Three polarized electrons on a sphere around a monopole

Three polarized electrons move on a continuous sphere of radius R = 0.5 bohr, pierced evenly by ten flux quanta (all Landau levels, no Zeeman term). In units of R and ħ²/mR², and with kinetic momenta π, H = Σ½πᵢ² + ΣV over three pairs, with V = 0.5/r along the chord r. E is the lowest level with L = 0.

Bounds are rounded outwards (lower ones down, upper ones up). Gaps come from the printed numbers.

Shells l = 5, 6, 7, 8, … have energies 2.5, 8.5, 15.5, 23.5, … This symmetry first occurs in the configuration (5)³, and has 1, 1, 1, 1, 1, 1, 1, … multiplets at kinetic energies 7.5, 19.5, 20.5, 26.5, 32.5, 33.5, 34.5, … So r ≤ 2 gives E ≥ 7.5 + 3 × 0.25 = 8.25.

In Legendre polynomials 1/r = ΣPₖ and r = 4/3 − (4/5)P₁ − (4/21)P₂ − (4/45)P₃ − (4/77)P₄ − … By exchange symmetry and angular momentum J, that state and the first of some other symmetries have these numbers of pairs.
pair | J | ⟨1/r⟩ = ⟨P₀⟩ + ⟨P₁⟩ + … | ⟨r⟩ | L = 0 | L = 2 | L = 3 | L = 5
(5)², antisymmetric | 1 | 1 − 29/36 + 27/52 − 24/91 + 4/39 + … = 1265/2394 | 2750/1449 | 0 | 0 | 0 | 26/55
(5)², antisymmetric | 3 | 1 − 2/3 + 44/169 − 129/8281 − 23/507 + … ≈ 0.55334 | 1.8201 | 0 | 40/33 | 4/11 | 672/715
(5)², antisymmetric | 5 | 1 − 5/12 − 55/676 + 180/1183 − 20/507 + … ≈ 0.60877 | 1.6710 | 3 | 28/39 | 25/13 | 15/26
(5)², antisymmetric | 7 | 1 − 1/18 − 99/338 + 24/1183 + 32/507 + … ≈ 0.72946 | 1.4286 | 0 | 153/143 | 102/143 | 2/143
(5)², antisymmetric | 9 | 1 + 5/12 − 45/676 − 180/1183 − 12/169 + … ≈ 1.1080 | 1.0305 | 0 | 0 | 0 | 285/286
For L = 0, first order is 7.5 + 0.5 × (1.8263), so E ≤ 8.414. Bazley's V ≥ Π(ΠV⁻¹Π)⁻¹Π, with Π projecting on this configuration, puts 1/⟨r⟩ for ⟨1/r⟩, giving 7.5 + 0.5 × (1.7953) ≈ 8.398. The untouched levels start at 19.5, so E ≥ 8.397.

Projecting V + c on all products under a kinetic cut leaves the others above cut − 3c. For example 1/(V + 15) ≈ 0.0646 − 0.00187P₁ − 0.00173P₂ − 0.00161P₃ − … Against Rayleigh–Ritz there, relative to the Coulomb shift 0.913:
cut | multiplets | c | lower | upper | gap | time
26.5 | 3 | 6 | 8.412991 | 8.413040 | 0.0054% | 0.11 s
37.5 | 7 | 9.6 | 8.413022 | 8.413026 | 0.00044% | 0.38 s
53.5 | 15 | 15 | 8.413024 | 8.413025 | 0.00011% | 1.3 s
At the last cut c = 0 would give 8.413011. Altogether 8.413024 ≤ E ≤ 8.413025. In the trial state's main configurations, the projected (and trial) state has weight 1.000 (1.000) in (5)³, and its pairs average P₁ ≈ −0.417 (−0.417), P₂ ≈ −0.082 (−0.082) and P₃ ≈ 0.153 (0.153).

The same method encloses those other symmetries' lowest levels.
symmetry | first in | first order | lowest level | against E
L = 2 | (5)³ | 7.5 + 0.5 × (0.6707 + 0.4371 + 0.7805) ≈ 8.444 | [8.44356, 8.44358] | 0.030535 to 0.030556 above
L = 3 | (5)³ | 7.5 + 0.5 × (0.2012 + 1.1707 + 0.5203) ≈ 8.446 | [8.44556, 8.44557] | 0.032535 to 0.032546 above
L = 5 | (5)³ | 7.5 + 0.5 × (0.2498 + 0.5201 + 0.3512 + 0.0102 + 1.1041) ≈ 8.618 | [8.61105, 8.61167] | 0.198025 to 0.198646 above